H at the focus of a paraboloid and in an electric field of 0.3: finding a lower bound with a short, complete proof

An electron moves at distance r from a nucleus of charge 1 fixed at the origin. An electric field of 0.3 is parallel to z. A hard wall confines it to r − z ≤ 4. E is the ground-state energy. In atomic units
  H = −∇²/2 + V, with V = 3z/10 − 1/r.
A large variational calculation gives a computed E, which guides the searches but is not used in the proofs. The task is to prove a lower bound without a basis set, and to find an upper bound.

The configurations are |z| ≤ r with r − z ≤ 4. The lowest state is unique and has no nodes, so it is a function of r and z. With Δ = ∇²,
  |∇r|² = 1, |∇z|² = 1, ∇r·∇z = z/r, Δr = 2/r, Δz = 0.

The local energy of φ = exp(−S) is
  W = Hφ/φ = V + ΔS/2 − |∇S|²/2.
For any state ψ of this form, integration by parts gives ⟨ψ|H − W|ψ⟩ = ∫|∇ψ − ψ∇φ/φ|²/2 ≥ 0, so E ≥ inf W (Barta's inequality). Here S must be finite inside the region. It may have cusps, but no kink across a surface, which would add a delta function to W. To be checked by hand, the proof must be short, so allow at most 30 terms in the numerator of W minus a constant, as one fraction in r and z. Limits are for ε → 0⁺. Proved bounds are rounded outwards.

A beam search adds simple terms to S one at a time, within that limit, with constants sized from the variational calculation. At each step it keeps up to three forms of S, judged by their gap to the computed E and the length of the numerator, and in all it tries about 30. The steps below retrace the winning form, and show in hindsight that all but the last fall short of the final bound. Each new term is compared with others that are picked afterwards, from those that do clearly worse, or from the best few of those that are too long for the search.

Start with S = αr + βz + γ ln(4 − r + z), for which
  W = (α − 1)/r + 3z/10 − γ/(r(4 − r + z)) − γ/(4 − r + z)² + γz/(r(4 − r + z)²) − (α − γ/(4 − r + z))²/2 − (β + γ/(4 − r + z))²/2 − z(α − γ/(4 − r + z))(β + γ/(4 − r + z))/r.
A search over simple configurations finds a few that bound inf W from above.
  At r = 0.5, z = 0.5 (along +z), W is W₁ = −α²/2 − αβ − β²/2 + 2α − γ/2 − 37/20.
  At r = 2, z = −1 (at 120° to +z), W is W₂ = −α²/2 + αβ/2 + 3αγ/2 − β²/2 − 3βγ/2 − 3γ²/2 + α/2 − 2γ − 4/5.
  At r = 1, z = −1 (along −z), W is W₃ = −α²/2 + αβ + αγ − β²/2 − βγ − γ²/2 + α − γ − 13/10.
So inf W ≤ 12W₁/25 + 8W₂/25 + W₃/5 = −α²/2 − 3αβ/25 + 17αγ/25 − β²/2 − 17βγ/25 − 29γ²/50 + 33α/25 − 27γ/25 − 351/250, which is concave. Whatever the coefficients, that is at most −0.503.

Some candidates for a term δf, with all the coefficients optimized (computed):
  f | terms in the numerator | best δ | inf W
  ln(2 + r − z) | 26 | 0.45 | −0.457
  z²/r | 23 | −0.029 | −0.511
  ln(2 + r) | 21 | 0.22 | −0.541
  z² | 17 | no gain (meaning under about 1% of what is left to gain)
  1/(2 + r − z) | 43 | −0.65 | −0.466
  z/(2 + r) | 32 | −0.78 | −0.430
The winning form has f = ln(2 + r − z), for which Δf = 4/(r(2 + r − z)²), so that S = αr + βz + γ ln(4 − r + z) + δ ln(2 + r − z).
The optimum has α ≈ 0.594, β ≈ 0.596, γ ≈ −1.00 and δ ≈ 0.452. To leave room to round the coefficients, aim for E ≥ −0.46. No short proof of that is found, nor of E ≥ −0.48, so settle for E ≥ −0.5. The best bound proved along the way is E ≥ −0.46, with S = 3r/5 + 3z/5 − ln(4 − r + z) + 9 ln(2 + r − z)/20, but its proof is not short enough to check by hand.

Round the coefficients to fractions one at a time, optimizing the rest again. Repeat with larger denominators, and keep the shortest proof found. With S = 3r/5 + 3z/5 − ln(4 − r + z) + ln(2 + r − z)/2,
  ∂S/∂r = 3/5 + 1/(2(2 + r − z)) + 1/(4 − r + z) = (11 − 2r + 2z)(8 + 3r − 3z)/(10(2 + r − z)(4 − r + z))
  ∂S/∂z = 3/5 − 1/(2(2 + r − z)) − 1/(4 − r + z) = −(−8 − 7r + 7z + 6r² − 12rz + 6z²)/(10(2 + r − z)(4 − r + z))
  ΔS = 6/(5r) + 1/(r(2 + r − z)) − 1/(2 + r − z)² + z/(r(2 + r − z)²) + 2/(r(4 − r + z)) + 2/(4 − r + z)² − 2z/(r(4 − r + z)²)
Multiply W + 0.5 by D = 200r(2 + r − z)²(4 − r + z)², which is positive, one part at a time:
  D(V + 0.5) = −12800 + 6400z + 5600r² − 4160rz + 2400z² − 400r³ + 1920r²z − 720rz² − 800z³ − 600r⁴ + 1280r³z − 960r²z² + 480rz³ − 200z⁴ + 100r⁵ − 640r⁴z + 1320r³z² − 1120r²z³ + 340rz⁴ + 60r⁵z − 240r⁴z² + 360r³z³ − 240r²z⁴ + 60rz⁵
  DΔS/2 = 14080 + 5440r − 5440z − 440r² + 880rz − 440z² − 480r³ + 1440r²z − 1440rz² + 480z³ + 120r⁴ − 480r³z + 720r²z² − 480rz³ + 120z⁴
  D|∇S|²/2 = r(11 − 2r + 2z)²(8 + 3r − 3z)² − 2z(11 − 2r + 2z)(8 + 3r − 3z)(−8 − 7r + 7z + 6r² − 12rz + 6z²) + r(−8 − 7r + 7z + 6r² − 12rz + 6z²)²
    = 7808r + 1408z + 3104r² − 1600rz − 1504z² − 814r³ + 714r²z + 1014rz² − 914z³ − 288r⁴ + 576r³z − 576rz³ + 288z⁴ + 72r⁵ − 216r⁴z + 144r³z² + 144r²z³ − 216rz⁴ + 72z⁵
  N = D(W + 0.5) = 1280 − 2368r − 448z + 2056r² − 1680rz + 3464z² − 66r³ + 2646r²z − 3174rz² + 594z³ − 192r⁴ + 224r³z − 240r²z² + 576rz³ − 368z⁴ + 28r⁵ − 424r⁴z + 1176r³z² − 1264r²z³ + 556rz⁴ − 72z⁵ + 60r⁵z − 240r⁴z² + 360r³z³ − 240r²z⁴ + 60rz⁵
Put r = v + 2w and z = v − 2w, with v ≥ 0 and 0 ≤ w ≤ 1. Then
  N = 1280 − 2816v − 3840w + 3840v² − 5632vw + 28800w² + 7680v²w + 8448vw² − 51840w³ − 11520v²w² + 11264vw³ − 25600w⁴ − 15360v²w³ − 11264vw⁴ + 112640w⁵ + 15360v²w⁴ − 61440w⁶
    = 4(1 − w)²(192 + 625w)(2 − 5v)²/5 + 3444w²(1 − 2v)²(1 − w)² + 3000w²(1 − w²)(2 − 3w)² + 3000w²(1 − 2w²)²(1 − w) + 4w²(1 + 74w³)(1 − w²) + 4w²(1 − w)³(3575v² + 2378w² + 2820vw²)/5 + (1 − w)⁴(240 + 80v + 26235v²w + 212604w³ + 31960vw³)/15 + 16(1 − w)⁷(609 + 235v)/15 + w(1 − w²)²(5555v² + 3372w² + 1880vw²)/5
In the final forms, every term is a product of squares and of factors that are nonnegative in the allowed ranges, so W ≥ −0.5 everywhere, and E ≥ −0.5.

For an upper bound, try ψ = P exp(−S), with S = α(r + z) and P equal to (4 − r + z) times a polynomial. With the parameters optimized (computed), a constant polynomial gives −0.374.
For one more term in it, 11 candidates are tried. The best, and a few of those that do clearly worse, would give:
  r: −0.391
  rz²: −0.378
  r²z: −0.375
  z: −0.390
Keep r.

Take S = (r + z)/2 and P = (4 − r + z)(5 − r). By the variational principle E ≤ ⟨WP² + |∇P|²/2⟩/⟨P²⟩, where ⟨X⟩ is the mean of X with weight exp(−2S). Here
  W = V + ΔS/2 − |∇S|²/2 = −1/(2r) − 1/4 − z/(4r) + 3z/10
  P² = 400 − 360r + 200z + 121r² − 130rz + 25z² − 18r³ + 28r²z − 10rz² + r⁴ − 2r³z + r²z²
  |∇P|²/2 = 53 − 45z/r − 23r − 5z²/r + 28z + 5r²/2 − 4rz + 3z²/2
Put r = v + w and z = v − w. The volume element is proportional to v + w, with w from 0 to 2 and v from 0 to ∞. Every integrand is then a polynomial times an exponential, and ∫vⁿ exp(−kv) = n!/kⁿ⁺¹.
With the exact means, ⟨P²⟩ = 48 and ⟨WP² + |∇P|²/2⟩ ≈ −18.74, which proves E ≤ −0.390.

Together, −0.5 ≤ E ≤ −0.390, a window of 0.11.